Exactly solvable pieces for the spin-5/2 Heisenberg model on a bond-depleted checkerboard lattice, J = (1, 1/4)

Spins 5/2 sit on an infinite checkerboard lattice with 1/3 of its bonds removed. Its 2D cell has two sites (A1, A2), and A1(0,1) is A1 shifted by (0,1) cells. Each cell's four bonds form two symmetry classes:
class 1, J₁ = 1: A1–A1(0,1), A2–A2(1,0) (making chains)
class 2, J₂ = 1/4: A1–A2, A1–A2(−1,1) (making chains)
H = Σ J Sᵢ·Sⱼ counts each bond once, with ħ = 1. Bound the ground-state energy per site, e.

Decimal bounds are rounded outwards (lower ones down, upper ones up). Gaps and percentages come from the printed numbers.

Let cₖ be the mean of ⟨S·S⟩ over class k. The classes have 1 and 1 bonds per site, so e = c₁ + (1/4)c₂. An operator inequality on a small piece, averaged over its symmetry copies, constrains c₁ and c₂ in any state. Minimizing e under such constraints gives a lower bound. A piece's sites are numbered as listed, and a sum of spins shares its letter with its quantum number.

Single bonds allow −35/4 ≤ c₁, c₂ ≤ 25/4, so e ≥ −175/16, with the optimum c = (−35/4, −35/4).

Stars.
(a) On the two-arm star {A1, A1(0,1), A1(0,−1)}, K = S₂+S₃ and T = S₁+K give S₁·K = (1/2)T(T+1) − (1/2)K(K+1) − 35/8, with minimum −15 at (K, T) = (5, 5/2) (next −25/2 at (4, 3/2), then −23/2 at (5, 7/2)). Its two bonds of class 1 give 2c₁ ≥ −15, which the last optimum's −35/2 violates.
(b) On the three-arm star {A1, A2, A1(0,1), A1(0,−1)}, K = S₂+S₃+S₄ and T = S₁+K give S₁·K = (1/2)T(T+1) − (1/2)K(K+1) − 35/8, with minimum −85/4 at (K, T) = (15/2, 5) (next −75/4 at (13/2, 4), then −65/4 at (11/2, 3)). Its bonds 1–3, 1–4 (class 1) and 1–2 (class 2) give 2c₁ + c₂ ≥ −85/4, which the last optimum's −105/4 violates.
By (a) and (b), e = (1/4)(2c₁) + (1/4)(2c₁ + c₂) ≥ −15/4 − 85/16 = −145/16, now at c = (−15/2, −25/4).

Complete multipartite pieces.
(c) On the square {A1, A2(−1,0), A2, A1(0,−1)} (opposite corners first), K = S₁+S₂, L = S₃+S₄ and T = K+L give K·L = (1/2)T(T+1) − (1/2)L(L+1) − (1/2)K(K+1), with minimum −30 at (K, L, T) = (5, 5, 0) (next −29 at (5, 5, 1)). Its bonds 1–4, 2–3 (class 1) and 1–3, 2–4 (class 2) give 2c₁ + 2c₂ ≥ −30, which the last optimum's −55/2 satisfies.
They gain nothing, as c = (−15/2, −25/4) still satisfies the one inequality kept for these pieces.

Trial states give upper bounds.
Put A2 down and A1 up, reversing with each step along the first or second axis. Then 2 of 2 and 2 of 2 bonds are antiparallel, so c = (−25/4, −25/4) and e ≤ −125/16 = −7.8125.
On each antiparallel bond of class 1, with i up and j down, now apply exp(−2iθ SˣᵢSʸⱼ), and write s = sin θ, u = cos θ. These gates commute, and a partner of spin S shortens a site's mean spin by u^(2S). Summing 2S over a site's partners gives m = 10. With g = uᵐ⁻¹, a gated bond's ⟨S·S⟩ is multiplied by gᵢgⱼ + s(gᵢ + gⱼ), and any other's by u^(2S) for each partner that its ends don't share:
  c₁ = −(25/4)u¹⁸ − (25/2)su⁹
  c₂ = −(25/4)u²⁰
At s = 0.08, c ≈ (−6.8706, −5.8613) and e ≤ −8.3359.

Each row keeps the pieces above it, except in the last column. Gaps run from the exact fractions above to the −8.3359 of the gated state, relative to its magnitude.
pieces added | inequalities kept for these pieces (the strongest for each left side) | e ≥ | gap | e ≥ from these and single bonds
single bonds | 4 | −10.9375 | 31% | −10.9375
stars | 5 | −9.0625 | 8.7% | −9.0625
complete multipartite pieces | 1 | −9.0625 | 8.7% | −10.3125
The last column also rests on:
  for complete multipartite pieces, e = (3/4)c₁ + (1/8)(2c₁ + 2c₂) ≥ −105/16 − 15/4 = −165/16
Of the inequalities kept in all rows together, three aren't printed above, as no bound in the table needs them.

So −9.0625 ≤ e ≤ −8.3359. The gated state leaves slack 1.2588 in (a) and 1.6475 in (b). Multiplied by 1/4 and 1/4, that is 43% and 57% of the gap of 0.7266. With e ≤ −8.3359, the inequalities above force −7.500 ≤ c₁ ≤ −6.148; c₂ ≤ −3.343.

Varying J₂ alone also uses:
  c₁ + 2c₂ ≥ −85/4, from equal weights on the three-arm star {A1, A2, A1(0,1), A2(−1,1)}
  2c₁ + 2c₂ ≥ −55/2, from equal weights on the four-arm star {A1, A2, A1(0,1), A1(0,−1), A2(−1,1)}
The bound is then a broken line:
J₂ | optimal c | e ≥
0 to 1 | (−15/2, −25/4) | −15/2 − (25/4)J₂
1 to 2 | (−25/4, −15/2) | −25/4 − (15/2)J₂